LiB⁷⁺ at a bond length of 4, lowest π state: bounding the mean inverse distance from the nucleus of charge 5 from both sides by a moment bootstrap

An electron moves around two fixed nuclei on the z axis: A, of charge 5, at z = −2, and B, of charge 3, at z = 2. The boron nucleus is A, not B. The electron's distances are a from A and b from B. E is the lowest level with angular momentum 1 about the z axis. In atomic units, without the constant Coulomb energy between A and B,
  H = −∇²/2 + V, with V = −5/a − 3/b.
Take it as known from a trial state that E ≤ −3.86795. The trial state's other means are not bounds, however. The task is to bound the mean inverse distance from the nucleus of charge 5 in the exact state, without a basis set.

The configurations are |a − b| ≤ 4 ≤ a + b. Let c = (a² + b² − 16)/(2ab), the cosine of the angle between the directions to A and B. The lowest state is unique and has no nodes beyond those that its symmetry forces, so it is χ times a function of a and b, where χ = x + iy. As ∇²χ = 0, ∇²(χf) = χΔf, where Δf = ∇²f + 2∇χ·∇f/χ. Then
  |∇a|² = 1, |∇b|² = 1, ∇a·∇b = c, Δa = 4/a, Δb = 4/b.
The quantity to bound is the mean of O = 1/a. In the trial state, which comes from a large variational calculation, this mean is about 1.251 (computed).

Let ψ be the lowest state, ⟨X⟩ the mean of X with weight |ψ|², and g = ∇ ln(ψ/χ). For any function f, ⟨f(H − E)⟩ = 0, which after integrating by parts reads
  ⟨f|g|²/2 + f(V − E) − Δf/4⟩ = 0.
For any vector field Y, integrating by parts gives
  ⟨Y·g + div Y/2⟩ = 0,
where div includes the weight |χ|², so that div(h∇v) = ∇h·∇v + hΔv. Here Y and ∇f must stay bounded near the charges, have no jumps, and grow at most like a power, so that no boundary term is left. The bootstrap keeps a few of these identities, forgets that they come from a wave function, and allows any probability distribution of the configuration and of g that satisfies them. The bound is the most extreme mean of any allowed distribution. An identity that this distribution already satisfies can't improve it alone. One that it violates may not either, if other distributions tie with it. To prove a bound, add the identities with multipliers, so that f and Y become sums. Completing the square in g gives
  ⟨f(V − E) − Δf/4 + div Y/2 − |Y|²/(2f)⟩ ≤ 0, provided that f ≥ 0.
As f ≥ 0, this stays true with E raised to −3.86795. Call the function in these brackets U. Then if O + U ≥ C everywhere, ⟨O⟩ ≥ C, and if O − U ≤ C everywhere, ⟨O⟩ ≤ C. “Proved” means that this was verified rigorously for all configurations by Bernstein subdivision. Proved bounds are rounded outwards. Limits are for ε → 0⁺, and a vanishing probability can still add to a mean that is large there. The distributions are rounded, so they meet even the kept identities only to within about 3% of their terms.

Each round scans a list of 27 simple identities for single additions, taking each f with its matching Y. It also looks for groups, by adding all the identities up to some degree and, if they gain, dropping the least useful in turn. It sets aside additions that gain too little, are numerically doubtful, or would bring more than 6 new identities or 14 in all. Of the rest it keeps the one with the largest estimate of ln(old gap/new gap)/(n + 1), even if another has a better bound. Here n is the number of identities added, and the gap is to the trial state's mean of O. Any other additions shown are picked afterwards, and only if their bounds are worse and don't nearly tie. The tests on the distributions also come afterwards, and play no part in the choice.

First the lower bound. Start with (1), (2) and (3):
  (1) f = 1: ⟨|g|²⟩/2 − 5⟨1/a⟩ − 3⟨1/b⟩ − E = 0.
  (2) Y = ∇a: ⟨∇a·g⟩ + 2⟨1/a⟩ = 0.
  (3) Y = ∇b: ⟨∇b·g⟩ + 2⟨1/b⟩ = 0.
With f = 0.2 and Y = 0.3∇b, ⟨O⟩ ≥ 0.54 is proved.
The allowed distribution with the smallest ⟨O⟩ is about this one (computed), which no wave function has:
  probability 0.68 at a = 5, b = 1 (on the axis, on the side of B), with g = −1.5∇b
  probability 0.13 at a = 1, b = 5 (on the axis, on the side of A), with g = −1.5∇b
  probability 0.11 at a = 0.5, b = 3.5 (between A and B, on the side of A), with g = −1.5∇b
  probability 0.08 at a = 1.5, b = 4.5 (on the side of A), with g = −1.5∇b

Round 1. Some of the candidate identities, tested on this distribution with E = −3.86795:
  (4) f = a³: ⟨a³|g|²⟩/2 − 9⟨a⟩/2 − 3⟨a³/b⟩ − 5⟨a²⟩ − E⟨a³⟩ = 0.
    Here the left side is 96 − 17 − 255 − 87 + 330 ≈ 67.
  (5) Y = a³∇b: ⟨a³∇b·g⟩ + 2⟨a³/b⟩ + 3⟨a²c⟩/2 = 0.
    Here the left side is −128 + 170 + 26 ≈ 68.
  (6) Y = a³∇a: ⟨a³∇a·g⟩ + 7⟨a²⟩/2 = 0.
    Here the left side is −128 + 61 ≈ −67.
  (7) f = b²: ⟨b²|g|²⟩/2 − 5/2 − 5⟨b²/a⟩ − 3⟨b⟩ − E⟨b²⟩ = 0.
    Here the left side is 7.8 − 2.5 − 35.8 − 6.2 + 26.7 ≈ −10.0.
  (8) Y = b²∇a: ⟨b²∇a·g⟩ + 2⟨b²/a⟩ + ⟨bc⟩ = 0.
    Here the left side is −5.0 + 14.3 + 1.1 ≈ 10.4.
  (9) Y = b²∇b: ⟨b²∇b·g⟩ + 3⟨b⟩ = 0.
    Here the left side is −10.3 + 6.2 ≈ −4.1.
  (10) f = a: ⟨a|g|²⟩/2 − ⟨1/a⟩ − 5 − 3⟨a/b⟩ − E⟨a⟩ = 0.
    Here the left side is 4.2 − 0.5 − 5.0 − 10.4 + 14.3 ≈ 2.6.
  (11) Y = a∇a: ⟨a∇a·g⟩ + 5/2 = 0.
    Here the left side is −5.30 + 2.50 ≈ −2.80.
  (12) Y = a∇b: ⟨a∇b·g⟩ + 2⟨a/b⟩ + ⟨c⟩/2 = 0.
    Here the left side is −5.56 + 6.94 + 0.37 ≈ 1.75.
Adding identities to those kept so far would give (computed):
  (4), (5) and (6): ⟨O⟩ ≥ 1.06
  (7), (8) and (9): ⟨O⟩ ≥ 0.84
  (10), (11) and (12): ⟨O⟩ ≥ 0.86
Keep (4), (5) and (6). Leaving one of them out would give, for example (computed):
  (4) and (5) alone: ⟨O⟩ ≥ 1.05
  (4) and (6) alone: no gain (meaning under about 1% of what is left to gain)
With f = 1.43 + 0.012a³ and Y = (3.1 − 0.02a³)∇a + (0.12 + 0.05a³)∇b, ⟨O⟩ ≥ 1.057 is proved.

Round 2. Some of the candidate identities:
  (13) f = b: ⟨b|g|²⟩/2 − ⟨1/b⟩ − 3 − 5⟨b/a⟩ − E⟨b⟩ = 0.
  (14) Y = b∇a: ⟨b∇a·g⟩ + 2⟨b/a⟩ + ⟨c⟩/2 = 0.
  (15) Y = b∇b: ⟨b∇b·g⟩ + 5/2 = 0.
Adding identities to those kept so far would give (computed):
  (13), (14) and (15): ⟨O⟩ ≥ 1.161
  (11): ⟨O⟩ ≥ 1.069
  (12), (13) and (14): ⟨O⟩ ≥ 1.187
Keep (12), (13) and (14). Leaving one of them out would give, for example (computed):
  (13) and (14) alone: ⟨O⟩ ≥ 1.124
  (12) and (13) alone: ⟨O⟩ ≥ 1.165
With f = 2.259 + 0.45b + 0.004a³ and Y = (5.65 + b − 0.04a³)∇a + (0.21 + 0.4a + 0.035a³)∇b, ⟨O⟩ ≥ 1.184 is proved.
The allowed distribution with the smallest ⟨O⟩ is about this one (computed), which no wave function has:
  probability 0.771 at a = 1.31, b = 4.01 (on the side of A), with g = −2.35∇a − 0.2∇b
  probability 0.11 at a = 0.9, b = 3.1 (between A and B, on the side of A), with g = −2.38∇a − 0.16∇b
  probability 0.063 at a = 1.9, b = 5.9 (on the axis, on the side of A), with g = −2.28∇a − 0.24∇b
  probability 0.053 at a = 0.12, b = 4.12 (on the axis, on the side of A), with g = −2.38∇a − 0.063∇b
  probability 0.003 at a = 4.29, b = 0.59 (on the side of B), with g = −1.09∇a − 1.65∇b

Round 3. Some of the candidate identities, tested on this distribution with E = −3.86795:
  (16) f = ab: ⟨ab|g|²⟩/2 − ⟨a/b⟩ − ⟨b/a⟩ − 3⟨a⟩ − 5⟨b⟩ − ⟨c⟩/2 − E⟨ab⟩ = 0.
    Here the left side is 14.7 − 0.3 − 4.8 − 3.7 − 20.1 − 0.07 + 19.7 ≈ 5.4.
  (17) Y = ab∇a: ⟨ab∇a·g⟩ + 5⟨b⟩/2 + ⟨ac⟩/2 = 0.
    Here the left side is −12.2 + 10.1 + 0.1 ≈ −2.0.
  (18) Y = ab∇b: ⟨ab∇b·g⟩ + 5⟨a⟩/2 + ⟨bc⟩/2 = 0.
    Here the left side is −3.62 + 3.12 + 0.39 ≈ −0.11.
  (7) as above.
    Here the left side is 47.7 − 2.5 − 96.4 − 12.1 + 64.0 ≈ 0.7.
  (8) as above.
    Here the left side is −39.6 + 38.6 + 0.8 ≈ −0.2.
  (9) as above.
    Here the left side is −12.8 + 12.1 ≈ −0.7.
  (15) as above.
    Here the left side is −2.58 + 2.50 ≈ −0.08.
  (11) as above.
    Here the left side is −2.97 + 2.50 ≈ −0.47.
Adding identities to those kept so far would give (computed):
  (16), (17) and (18): ⟨O⟩ ≥ 1.226
  (7), (8) and (9): ⟨O⟩ ≥ 1.193
  (15): no gain
  (9): no gain
  (11): ⟨O⟩ ≥ 1.196
Keep (16), (17) and (18). Leaving one of them out would give, for example (computed):
  (16) and (18) alone: ⟨O⟩ ≥ 1.199
  (16) and (17) alone: ⟨O⟩ ≥ 1.222
With f = 1.004 − 0.24b + 0.228ab + 0.0006a³ and Y = (2.07 − 0.5b + 0.57ab − 0.028a³)∇a + (−0.142 + 0.3a − 0.02ab + 0.027a³)∇b, ⟨O⟩ ≥ 1.224 is proved.
The allowed distribution with the smallest ⟨O⟩ is about this one (computed), which no wave function has:
  probability 0.666 at a = 1.09, b = 4.13 (on the side of A), with g = −2.44∇a − 0.12∇b
  probability 0.15 at a = 0.89, b = 4.89 (on the axis, on the side of A), with g = −2.53∇a − 0.069∇b
  probability 0.13 at a = 1.1, b = 2.9 (between A and B, on the side of A), with g = −2.32∇a − 0.15∇b
  probability 0.043 at a = 0.13, b = 3.87 (between A and B, on the side of A), with g = −2.22∇a + 0.6∇b
  probability 0.011 at a = 4.4, b = 1.2 (on the side of B), with g = −1.06∇a − 1.71∇b
  probability 0.023ε³ at a = 1/ε + 4, b = 1/ε (far away, on the axis, on the side of B), with g = 46.7∇a − 45∇b

Round 4. Some of the candidate identities, tested on this distribution with E = −3.86795:
  (11) as above.
    Here the left side is −2.55 + 2.50 ≈ −0.05.
  (15) as above.
    Here the left side is −2.65 + 2.50 ≈ −0.15.
Adding identities to those kept so far would give (computed):
  (11): ⟨O⟩ ≥ 1.2361
  (15): ⟨O⟩ ≥ 1.2301
Keep (11). With f = 1.0692 − 0.222b + 0.2568ab + 0.00005a³ and Y = (2.47 − 0.24a − 0.5b + 0.7ab − 0.023a³)∇a + (−0.151 + 0.37a − 0.02ab + 0.023a³)∇b, ⟨O⟩ ≥ 1.2356 is proved.

Now the upper bound. Start with (1), (2) and (3).
With f = 0.2 and Y = ∇a + 0.3∇b, ⟨O⟩ ≤ 3.5 is proved.

Round 1. Adding identities to those kept so far would give (computed):
  (16), (17) and (18): no gain
  (11), (13) and (14): ⟨O⟩ ≤ 1.34
  (13), (14) and (15): ⟨O⟩ ≤ 1.48
Keep (11), (13) and (14). Leaving one of them out would give, for example (computed):
  (11) and (13) alone: ⟨O⟩ ≤ 2.81
  (13) and (14) alone: ⟨O⟩ ≤ 1.61
With f = 0.0069 + 0.4621b and Y = (−0.06 − 0.015a + 1.3b)∇a + 0.33∇b, ⟨O⟩ ≤ 1.345 is proved.
The allowed distribution with the largest ⟨O⟩ is about this one (computed), which no wave function has:
  probability 0.66 at a = 0.77, b = 4.09 (on the side of A), with g = −2.77∇a − 0.17∇b
  probability 0.24 at a = 0.83, b = 4.14 (on the side of A), with g = −2.77∇a − 0.17∇b
  probability 0.048 at a = 5.3, b = 1.3 (on the axis, on the side of B), with g = −2.55∇a − 0.54∇b
  probability 0.036 at a = 0.2, b = 3.8 (between A and B, on the side of A), with g = −2.77∇a − 0.19∇b
  probability 0.016 at a = 3.89, b = 0.11 (between A and B, on the side of B), with g = −0.43∇a − 5.72∇b

Round 2. Some of the candidate identities, tested on this distribution with E = −3.86795:
  (10) as above.
    Here the left side is 4.91 − 1.34 − 5.00 − 2.81 + 3.99 ≈ −0.25.
  (15) as above.
    Here the left side is −2.78 + 2.50 ≈ −0.28.
  (12) as above.
    Here the left side is −1.66 + 1.87 + 0.10 ≈ 0.31.
  (16) as above.
    Here the left side is 13.3 − 0.9 − 5.4 − 3.1 − 19.5 − 0.10 + 12.6 ≈ −3.1.
  (17) as above.
    Here the left side is −9.21 + 9.73 + 0.17 ≈ 0.69.
  (18) as above.
    Here the left side is −3.30 + 2.58 + 0.38 ≈ −0.34.
Adding identities to those kept so far would give (computed):
  (12): ⟨O⟩ ≤ 1.340
  (16), (17) and (18): ⟨O⟩ ≤ 1.340
  (10) and (12): ⟨O⟩ ≤ 1.315
  (10) and (15): ⟨O⟩ ≤ 1.314
Keep (10) and (15). Leaving one of them out would give, for example (computed):
  (10) alone: ⟨O⟩ ≤ 1.323
  (15) alone: no gain
With f = 1.215 − 0.3a + 0.469b and Y = (2.9 − 0.8a + 1.3b)∇a + (0.52 − 0.03b)∇b, ⟨O⟩ ≤ 1.317 is proved.
The allowed distribution with the largest ⟨O⟩ is about this one (computed), which no wave function has:
  probability 0.84 at a = 0.95, b = 3.86 (on the side of A), with g = −2.61∇a − 0.15∇b
  probability 0.16 at a = 0.38, b = 4.38 (on the axis, on the side of A), with g = −2.63∇a − 0.12∇b
  probability 0.098ε at a = 1/ε + 4, b = 1/ε (far away, on the axis, on the side of B), with g = −2.96∇a + 0.18∇b

Round 3. Some of the candidate identities, tested on this distribution with E = −3.86795:
  (7) as above.
    Here the left side tends to +∞.
  (8) as above.
    Here the left side tends to −∞.
  (9) as above.
    Here the left side tends to −∞.
  (12) as above.
    Here the left side is −0.503 + 0.441 + 0.069 ≈ 0.007.
  (19) f = a²: ⟨a²|g|²⟩/2 − 5/2 − 3⟨a²/b⟩ − 5⟨a⟩ − E⟨a²⟩ = 0.
    Here the left side tends to +∞.
  (20) Y = a²∇b: ⟨a²∇b·g⟩ + 2⟨a²/b⟩ + ⟨ac⟩ = 0.
    Here the left side tends to −∞.
  (21) Y = a²∇a: ⟨a²∇a·g⟩ + 3⟨a⟩ = 0.
    Here the left side tends to −∞.
  (16) as above.
    Here the left side tends to +∞.
  (17) as above.
    Here the left side tends to −∞.
  (18) as above.
    Here the left side tends to −∞.
Adding identities to those kept so far would give (computed):
  (7), (8) and (9): ⟨O⟩ ≤ 1.300
  (12): no gain
  (19), (20) and (21): ⟨O⟩ ≤ 1.266
  (16), (17) and (18): ⟨O⟩ ≤ 1.287
Keep (19), (20) and (21). Leaving one of them out would give, for example (computed):
  (19) and (20) alone: ⟨O⟩ ≤ 1.285
  (19) and (21) alone: ⟨O⟩ ≤ 1.271
With f = 2.4682 − 1.2a + 0.1231b + 0.146a² and Y = (5.712 − 2.877a + 0.4b + 0.36a²)∇a + (0.31 − 0.026b − 0.015a²)∇b, ⟨O⟩ ≤ 1.267 is proved.
The allowed distribution with the largest ⟨O⟩ is about this one (computed), which no wave function has:
  probability 0.8219 at a = 0.97, b = 3.87 (on the side of A), with g = −2.51∇a − 0.1∇b
  probability 0.12 at a = 0.3, b = 4.3 (on the axis, on the side of A), with g = −2.49∇a − 0.074∇b
  probability 0.058 at a = 2.44, b = 6.17 (on the side of A), with g = −2.83∇a − 0.052∇b
  probability 0.0001 at a = 3.99, b = 0.01 (between A and B, on the side of B), with g = 5.55∇a − 12.3∇b

Round 4. Some of the candidate identities, tested on this distribution with E = −3.86795:
  (18) as above.
    Here the left side is −2.97 + 2.44 + 0.41 ≈ −0.12.
  (12) as above.
    Here the left side is −0.537 + 0.554 + 0.082 ≈ 0.099.
  (8) as above.
    Here the left side is −42.9 + 42.0 + 0.8 ≈ −0.1.
  (22) f = ab²: ⟨ab²|g|²⟩/2 − 5⟨a⟩/2 − ⟨b²/a⟩ − 3⟨ab⟩ − 5⟨b²⟩ − ⟨bc⟩ − E⟨ab²⟩ = 0.
    Here the left side is 62.1 − 2.4 − 21.0 − 12.3 − 83.7 − 0.8 + 69.6 ≈ 11.5.
  (23) Y = ab²∇a: ⟨ab²∇a·g⟩ + 5⟨b²⟩/2 + ⟨abc⟩ = 0.
    Here the left side is −47.2 + 41.8 + 0.9 ≈ −4.5.
  (24) Y = ab²∇b: ⟨ab²∇b·g⟩ + 3⟨ab⟩ + ⟨b²c⟩/2 = 0.
    Here the left side is −17.0 + 12.3 + 2.1 ≈ −2.6.
Adding identities to those kept so far would give (computed):
  (18): ⟨O⟩ ≤ 1.2656
  (12): ⟨O⟩ ≤ 1.2559
  (8): ⟨O⟩ ≤ 1.2643
  (22), (23) and (24): ⟨O⟩ ≤ 1.2576
Keep (12). With f = 3.14646 − 1.2a + 0.1288b + 0.11a² and Y = (7.78 − 2.905a + 0.32b + 0.26a²)∇a + (0.184 + 0.2a − 0.016b − 0.046a²)∇b, ⟨O⟩ ≤ 1.2561 is proved.

Together, 1.2356 ≤ ⟨O⟩ ≤ 1.2561.